Bose–Hubbard model on the honeycomb lattice at filling 1

Each site of the infinite honeycomb lattice holds any number of bosons, n = b†b. A site has 3 neighbours.
H = −Σ_⟨ij⟩ K_ij + Σ u_i, with K_ij = b_i†b_j + h.c. and u = 8n(n − 1).
Bound e, the lowest energy per site at mean density ⟨n⟩ = 1.

Bounds and percentage ranges are rounded outwards (lower ends down, upper ends up). Gaps and other percentages come from the printed numbers.

Anderson's bound writes H as a sum of overlapping cluster Hamiltonians h, each at least its lowest level. A chemical potential handles the density: replacing u by v = u − n shifts e by −1. Each h conserves N = Σ n, so small N can be diagonalized (levels at or near the minimum are rounded down, to certified floors). For the tail of large N, h is bounded by a sum of one-site floors, since ±K_ij ≤ n_i + n_j.
A bond has h = −K₁₂ + (1/3)(v₁ + v₂). On |1, 1⟩, |2, 0⟩ (symmetrized) it is [−2/3, −2; −2, 14/3]. For N = 0…2 the lowest levels are 0, −1.3334, −1.3334. For whole n the floor is (8/3)n² − 4n ≥ 3n − 13/3 on each end, so h ≥ 3N − 26/3, which is at least 0.3333 from N = 3 on. So e ≥ 1 + 3/2 × (−1.3334) ≥ −1.001.

For the star of bonds around a site, let h be 0.75u − 4.91n at the centre, plus the mean of 0.25u − 0.22n − 1.5K over its 3 neighbours. For N = 0…7 the lowest levels are 0, −5.06, −5.444, −5.654, −5.6598, −4.878, −3.796, −2.403. For whole n the floor is 6n² − 12.41n ≥ 2n − 8.41 on the centre and (2/3)n² − 1.24n ≥ 2n − 286/75 on each of 3 tips, so h ≥ 2N − 19.85, which is at least −3.85 from N = 8 on. The stars add up to H with u replaced by u − 5.13n, so e ≥ 5.13 − 5.6598 ≥ −0.530.

Trial states bound e from above. The best Gutzwiller product of one-site states that was found has probabilities P(0), P(1), … ≈ 0.024, 0.952, 0.024, <0.001, … with |⟨b⟩| = 0.37. From its unrounded amplitudes, on-site energy 0.3877 and hopping −0.4056 give e ≤ −0.017. Products of clusters of 2 sites, holding 1/3 of the bonds, give −0.123. Those of 4 sites, holding 1/2 of the bonds, give −0.186. A pair gas starts from n = 1 everywhere, with energy 0. Exciting a bond to (|2, 0⟩ + |0, 2⟩)/√2 costs Δ = 16, with matrix element τ = 2. Let ψ be the square root of a distribution that excites disjoint bonds with weight y² each, y = 0.12. As ψ ≥ 0 and no off-diagonal element of H is positive, other hops can be dropped, and a bond that is excited with probability w adds at most w(Δ − 2τ/y). The monomer–dimer recursion gives w ≥ 0.01344. With 3/2 bonds per site that adds at most −0.349, so e ≤ −0.349.

In the table, a cluster's bonds first have equal weights within a class, each with its share of its ends. Then each u, n and bond gets its own weight. The chemical potential is optimized for every entry. Sectors up to the listed N are certified one by one, on symmetric states, which hold the lowest level by Perron–Frobenius. A double star is a bond and every bond that touches it. Gaps from the reweighted bounds to −0.349 are relative to T = 0.672, the size of the retained hopping energy in the pair gas.
clusters | sites | N ≤ | states in the largest sector | e ≥ (equal) | e ≥ (reweighted) | gap | seconds
bonds | 2 | 24 | 13 | −1.001 | −1.001 | 97% | 0.08
stars | 4 | 8 | 41 | −0.591 | −0.530 | 27% | 0.1
double stars | 6 | 11 | 756 | −0.541 | −0.461 | 17% | 0.5
hexagons | 6 | 11 | 392 | −0.564 | −0.564 | 32% | 0.3

Once averaged over the lattice's symmetries, a state has the same ⟨n⟩, ⟨u⟩ and ⟨K⟩ throughout each class, and reweighting exploits that. The optimum of the equally weighted double stars has these uncertified averages:
part | averages | its best share of the class's u or K
α: 2 sites of degree 3 | ⟨n⟩ = 1.00, ⟨u⟩ = 0.70 | 0.87
β: 4 sites of degree 1 | ⟨n⟩ = 1.00, ⟨u⟩ = 0.37 | 0.13
1 bond α–α | ⟨K⟩ = 0.57 | 0.36
4 bonds α–β | ⟨K⟩ = 0.78 | 0.64
After reweighting, ⟨u⟩ = 0.57 on sites and ⟨K⟩ = 0.69 on bonds. Leaving the weights of n, of u or of the bonds unoptimized gives −0.494, −0.530 or −0.498. With all weights free, also making equivalent sites agree on every P(n) up to n = 4 adds nothing visible. At the reweighted optimum (−0.461) the 6-site cluster has N = 6. Thus −0.461 ≤ e ≤ −0.349, and the Gutzwiller bound is too high by 49% to 67% of T.

With the hopping scaled by s, using reweighted double stars:
s | e ≥ | Gutzwiller e ≤ | its largest |⟨b⟩|
1/4 | −0.025 | 0.000 | 0
1/2 | −0.103 | 0.000 | 0
3/4 | −0.245 | 0.000 | 0
5/4 | −0.761 | −0.225 | 0.63
3/2 | −1.147 | −0.579 | 0.73
2 | −2.122 | −1.519 | 0.83
As e is concave in s, the true hopping energy at s = 1 is at least (−1.147 + 0.349)/0.5 = −1.596 and at most (−0.349 + 0.103)/0.5 = −0.492.